Closed-form bounds for a 12-site piece of the square lattice in the Hubbard model

The sites, with one orbital each, lie on a square grid:

 1   2   3   4   5
 6   7   8       9
10  11  12

The 15 nearest-neighbour bonds are 1–2–3–4–5, 6–7–8, 10–11–12, 1–6, 2–7, 3–8, 5–9, 6–10, 7–11 and 8–12. The Hamiltonian is H = −t Σ hᵢⱼ + U Σ nᵢ↑nᵢ↓, where hᵢⱼ = Σσ (c†ᵢσ cⱼσ + h.c.) hops along a bond. Here t = 1 and U = 8, so energies are in units of t.

We bracket E₀, the lowest energy of this finite lattice model with 12 electrons, from the bond graph and its spectrum. Working figures are rounded, while bounds come from interval arithmetic.

Bounds are rounded outwards (lower ones down, upper ones up), and working figures to the nearest. Gaps and percentages come from the printed bounds, and a percentage after “at least” is rounded down.

The graph is bipartite, with the six sites 1, 3, 5, 7, 10 and 12 on one sublattice and six on the other, so by Lieb's theorem the ground state has spin 0. Its adjacency matrix A has two zero eigenvalues, and the others are ±x, where y = x² solves y⁵ − 15y⁴ + 71y³ − 136y² + 98y − 12 = 0. So x = 2.85839, 1.77183, 1.41421, 1.24023 and 0.38997. Dropping the repulsion gives E₀ ≥ −2Σx ≥ −15.350.

At half filling the repulsion equals 4Σ(nᵢ − 1)². Shared equally among each site's bonds, it leaves 15 dimers, whose lowest states are singlets at w/2 − √(w²/4 + 4), with w the mean of 8/degree over the two ends.

degrees | bonds | w | energy ≥
1 and 2 | 1 | 6 | −0.6056
2 and 2 | 1 | 4 | −0.8285
2 and 3 | 7 | 10/3 | −0.9368
3 and 3 | 2 | 8/3 | −1.0704
3 and 4 | 4 | 7/3 | −1.1488

These add up to −14.7277. Give each site all of its repulsion and half of each hop. Its d neighbours act as one orbital with hopping √d/2, so that star's lowest energy is 2 − √(4 + d). With one of degree 1, five of degree 2, five of degree 3 and one of degree 4, E₀ ≥ −0.2361 − 5×0.4495 − 5×0.6458 − 0.8285 = −6.5411.

Langer and Mattis's bound splits H − 24 by spin, into two copies of Tσ + 2Σsᵢ(nᵢσ − ½), where Tσ is one spin's hopping and sᵢ = 2nᵢ,−σ − 1 = ±1 is conserved. With s the diagonal matrix of those signs, each is at least −½tr√(A² + 4 − 2(As + sA)). Changing sign on one sublattice reverses only the last term, so by concavity it can be dropped:
E₀ ≥ 24 − tr√(A² + 4) ≈ 24 − 2(3.4886 + 2.6720 + 2.4495 + 2.3533 + 2.0377) − 2×2 = −6.0022, and the certified bound is E₀ ≥ −6.003.

For upper bounds, let the two spins fill the negative levels of −A with opposite staggered potentials ±Δ. At Δ = 3.7, with ω = √(x² + Δ²), each eigenvalue ±x contributes −x²/ω to the hopping energy and Δ/ω to the total staggered moment.

x | eigenvalues | ω | x²/ω | Δ/ω
2.85839 | 2 | 4.67551 | 1.74749 | 0.79136
1.77183 | 2 | 4.10236 | 0.76526 | 0.90192
1.41421 | 2 | 3.96106 | 0.50491 | 0.93409
1.24023 | 2 | 3.90233 | 0.39417 | 0.94815
0.38997 | 2 | 3.72049 | 0.04088 | 0.99449
0.00000 | 2 | 3.70000 | 0.00000 | 1.00000

The hopping energy is −6.90542, and the moment per site is m = 0.928335. Each site's double occupancy is (1 − mᵢ²)/4, and uneven moments only lower the total, so this spin-density wave's repulsion is at most 24(1 − m²) ≈ 3.31666, and E₀ ≤ −3.588. A self-consistent unrestricted determinant reaches −3.597, with |n↑ − n↓| = 0.97 (9), 0.94 (1, 4, 5, 10, 12), 0.92 (2, 6, 8, 11), 0.91 (3) and 0.89 (7) on the sites in brackets.

A product of singlets puts the two-electron ground state on 1–2, 3–4, 5–9, 6–10, 7–11 and 8–12 (4 − √20 = −0.4721 each). The other nine bonds average to zero, so E₀ ≤ −2.832.

With the unrestricted determinant, −6.003 ≤ E₀ ≤ −3.597, a gap of 67% of that state's binding energy from separate sites. A Lanczos vector over 853,776 determinants reaches −4.501, so at least 37% of that gap is on the upper side. Redoing the closed-form constructions at other U gives:

U | E₀ ≥ | ≤ spin-density wave | ≤ product of singlets | gap to the best of these
0.5 | −14.177 | −13.901 | −10.593 | 2.0%
1 | −13.147 | −12.485 | −9.369 | 5.3%
2 | −11.429 | −9.928 | −7.416 | 15%
4 | −8.923 | −6.466 | −4.970 | 38%
16 | −3.482 | −1.853 | −1.477 | 88%